Casimir bounds for Fe₉ as a ring of 8 with one edge capped

Sites 1, 2, 4, 5, 6, 7, 9 are Fe³⁺ (s = 5/2); sites 3, 8 are Fe²⁺ (s = 2). H = Σ J Sᵢ·Sⱼ over 10 bonds (model values, cm⁻¹):
J = 30 on 1–2, 4–5, 5–6, 6–7
J = 20 on 1–9, 2–9
J = 6 on 1–8, 2–3, 3–4, 7–8
Bound E₀, the lowest of its 6,998,400 energies, by splitting H into solvable pieces.

Bounds, including those in the coupled state's steps, are rounded outwards (lower ones down, upper ones up). Gaps, the slack and its shares come from the printed numbers.

If H is a sum of pieces, E₀ is at least the sum of their lowest eigenvalues. S(A) sums the spins on the sites A, so S(A)² = Σ s(s+1) + 2Σ Sᵢ·Sⱼ. Two such spins of sizes a and b, coupled to c (written a ⊗ b → c), have S(A)·S(B) = [c(c+1) − a(a+1) − b(b+1)]/2. Images are under (1 2)(3 8)(4 7)(5 6).

Minimizing each bond, E₀ ≥ −4×30×(5/2)×(5/2 + 1) − 4×6×2×(5/2 + 1) − 2×20×(5/2)×(5/2 + 1) = −1568. That would need S₁·S(2,8,9) = −2×8.75 − 7 = −24.5, below its minimum −20.

A star is a site with some of its neighbours. A linear program shares the couplings among stars:
  6 S₁·S(2,8,9) ≥ −6×(5/2)×(7 + 1) = −120; likewise S₂·S(1,3,9)
  9 S₁·S(2,9) ≥ −9×(5/2)×(5 + 1) = −135; likewise S₂·S(1,9)
  6 S₄·S(3,5) ≥ −6×(5/2)×(9/2 + 1) = −82.5; likewise S₇·S(6,8)
  15 S₅·S(4,6) ≥ −15×(5/2)×(5 + 1) = −225; likewise S₆·S(5,7)
  5 S₉·S(1,2) ≥ −5×(5/2)×(5 + 1) = −75
  9 S₄·S₅ ≥ −9×(5/2)×(5/2 + 1) = −78.75; likewise S₆·S₇
Pairs in several pieces get their full J: 2×9 + 2×6 = 30 on 1–2; 9 + 6 + 5 = 20 on 1–9; 15 + 9 + 6 = 30 on 4–5; 2×15 = 30 on 5–6 (and pairs equivalent by symmetry). So E₀ ≥ −2×120 − 2×135 − 2×82.5 − 2×225 − 75 − 2×78.75 = −1357.5. No weights do better: ⟨Sᵢ·Sⱼ⟩ = −7.5 on 1–2, 1–9, 2–9; −5 on 1–8, 2–3, 3–4, 7–8; −8.75 on 4–5, 6–7; −6.25 on 5–6 obeys all such inequalities at this energy. But it makes S(1,2,9)² = 26.25 + 2×(−3×7.5) = −18.75, below its minimum 0.75.

Adding triangles:
  5 S₁·S(2,8) ≥ −5×(5/2)×(9/2 + 1) = −68.75; likewise S₂·S(1,3)
  10 S(1,2,9)² ≥ 10×(1/2)×(3/2) = 7.5
  6 S₄·S(3,5) ≥ −6×(5/2)×(9/2 + 1) = −82.5; likewise S₇·S(6,8)
  15 S₅·S(4,6) ≥ −15×(5/2)×(5 + 1) = −225; likewise S₆·S(5,7)
  S₁·S₈ ≥ −2×(5/2 + 1) = −7; likewise S₂·S₃
  9 S₄·S₅ ≥ −9×(5/2)×(5/2 + 1) = −78.75; likewise S₆·S₇
Pairs in several pieces get their full J: 20 + 2×5 = 30 on 1–2; 5 + 1 = 6 on 1–8; 15 + 9 + 6 = 30 on 4–5; 2×15 = 30 on 5–6 (and pairs equivalent by symmetry). Subtract the squares' s(s+1) terms, 30×8.75 = 262.5. So E₀ ≥ −2×68.75 + 7.5 − 2×82.5 − 2×225 − 2×7 − 2×78.75 − 262.5 = −1179.

S(A)², S(B)² and S(A)·S(B) commute, so mixed pieces are solvable too, bonded or not:
  6 S₁·S(2,8,9) + 1.25 S(2,8,9)² is least at 5/2 ⊗ 6 → 7/2: 6×(−17.5) + 1.25×42 = −52.5 [2 images]
  −2.5 S₃·S(1,9) + 0.625 S(1,9)² is least at 2 ⊗ 4 → 6: −2.5×8 + 0.625×20 = −7.5 [2 images]
  6 S₄·S(3,5) ≥ −6×(5/2)×(9/2 + 1) = −82.5; likewise S₇·S(6,8)
  15 S₅·S(4,6) ≥ −15×(5/2)×(5 + 1) = −225; likewise S₆·S(5,7)
  10.25 S₉·S(1,2) + 9 S(1,2)² is least at 5/2 ⊗ 1 → 3/2: 10.25×(−3.5) + 9×2 = −17.875
  9 S₄·S₅ ≥ −9×(5/2)×(5/2 + 1) = −78.75; likewise S₆·S₇
Pairs in several pieces get their full J: 18 + 2×6 = 30 on 1–2; 2.5 − 2.5 = 0 on 1–3, 3–9; 10.25 + 6 + 2.5 + 1.25 = 20 on 1–9; 15 + 9 + 6 = 30 on 4–5; 2×15 = 30 on 5–6 (and pairs equivalent by symmetry). Subtract the squares' s(s+1) terms, 25.5×8.75 + 2.5×6 = 238.125. So E₀ ≥ −2×52.5 − 2×7.5 − 2×82.5 − 2×225 − 17.875 − 2×78.75 − 238.125 = −1148.5.

Any state's mean energy bounds E₀ from above. A collinear state with 2, 4, 6, 8 down frustrates 1–9 and gives −4×187.5 − 125 − 4×30 + 125 = −870. In a coupled state Sᵢ acts as gᵢS(A) (projection theorem), with g = 1 at first. Joining A to B adds the energy K times the product S(A)·S(B), where K = Σ J gᵢgⱼ over the bonds between them:
  Align S(2,8) to 9/2: g = 4/9 for s = 2 and 5/9 for s = 5/2.
  Align S(5,7) to 5: g = 1/2.
  S(5,7) with S₆, 5 ⊗ 5/2 → 5/2: product (8.75 − 30 − 8.75)/2 = −15, K = 2×30×(1/2) = 30, energy −450; g scales by (30 − 15)/8.75 = 12/7 and −5/7.
  S₃ with S(5,6,7), 2 ⊗ 5/2 → 9/2: product (24.75 − 6 − 8.75)/2 = 5, K = 0, energy 0; g scales by (6 + 5)/24.75 = 4/9 and 5/9.
  S(3,5,6,7) with S₄, 9/2 ⊗ 5/2 → 2: product (6 − 24.75 − 8.75)/2 = −13.75, K = 6×(4/9) + 30×(10/21) = 356/21, energy −4895/21; g scales by (24.75 − 13.75)/6 = 11/6 and −5/6.
  S(2,8) with S(3…7), 9/2 ⊗ 2 → 5/2: product (8.75 − 24.75 − 6)/2 = −11, K = 6×(5/9)×(22/27) + 6×(4/9)×(55/63) = 2860/567, energy < −55.48; g scales by (24.75 − 11)/8.75 = 11/7 and −4/7.
  S₁ with S(2…8), 5/2 ⊗ 5/2 → 2: product (6 − 8.75 − 8.75)/2 = −5.75, K = 30×(55/63) + 6×(44/63) = 638/21, energy −7337/42; g scales by 1/2 and 1/2.
  S(1…8) with S₉, 2 ⊗ 5/2 → 1/2: product (0.75 − 6 − 8.75)/2 = −7, K = 20×(1/2) + 20×(55/126) = 1180/63, energy −1180/9.
So E₀ ≤ −450 − 4895/21 − 55.48 − 7337/42 − 1180/9 < −1044.3, with S = 1/2.

method | certified E₀ | relative gap to −1089.3
10 bonds | ≥ −1568.0 | 44%
+ 15 stars | ≥ −1357.5 | 25%
+ 1 triangle | ≥ −1179.0 | 8.2%
11 pieces as above | ≥ −1148.5 | 5.4%
best mixed pieces found (0.7 s) | ≥ −1144.4 | 5.1%
SDP, ⟨O†O⟩ ≥ 0 for O linear in the spins (20 moments, <0.1 s) | ≥ −1280.1 | 18%
SDP, O quadratic (366 moments, 0.3 s) | ≥ −1096.9 | 0.70%
collinear | ≤ −870.0 | 20%
coupled | ≤ −1044.3 | 4.1%
matrix-product state (80 multiplets kept, S = 3/2, 2 s) | ≤ −1089.3 | 0

Uncertified ⟨Sᵢ·Sⱼ⟩, averaged over images, in the matrix-product state (coupled state in brackets): −6.16 (−5.02) on 1–2, −4.86 (−4.50) on 1–8, −2.83 (−3.28) on 1–9, −5.20 (−5.19) on 3–4, −7.69 (−7.02) on 4–5, −6.98 (−7.50) on 5–6. The last split's slack, −1089.3 + 1148.5 = 59.2, divides among its pieces by how far their means in that state (from unrounded correlations) exceed their minima:
piece | mean | minimum | share with images
9 S₄·S₅ | −69.2 | −78.75 | 32%
6 S₄·S(3,5) | −77.4 | −82.5 | 17%
15 S₅·S(4,6) | −220.0 | −225 | 17%
6 S₁·S(2,8,9) + 1.25 S(2,8,9)² | −49.1 | −52.5 | 11%
10.25 S₉·S(1,2) + 9 S(1,2)² | −11.4 | −17.875 | 11%
−2.5 S₃·S(1,9) + 0.625 S(1,9)² | −4.3 | −7.5 | 11%
Rounding makes the shares total 99%.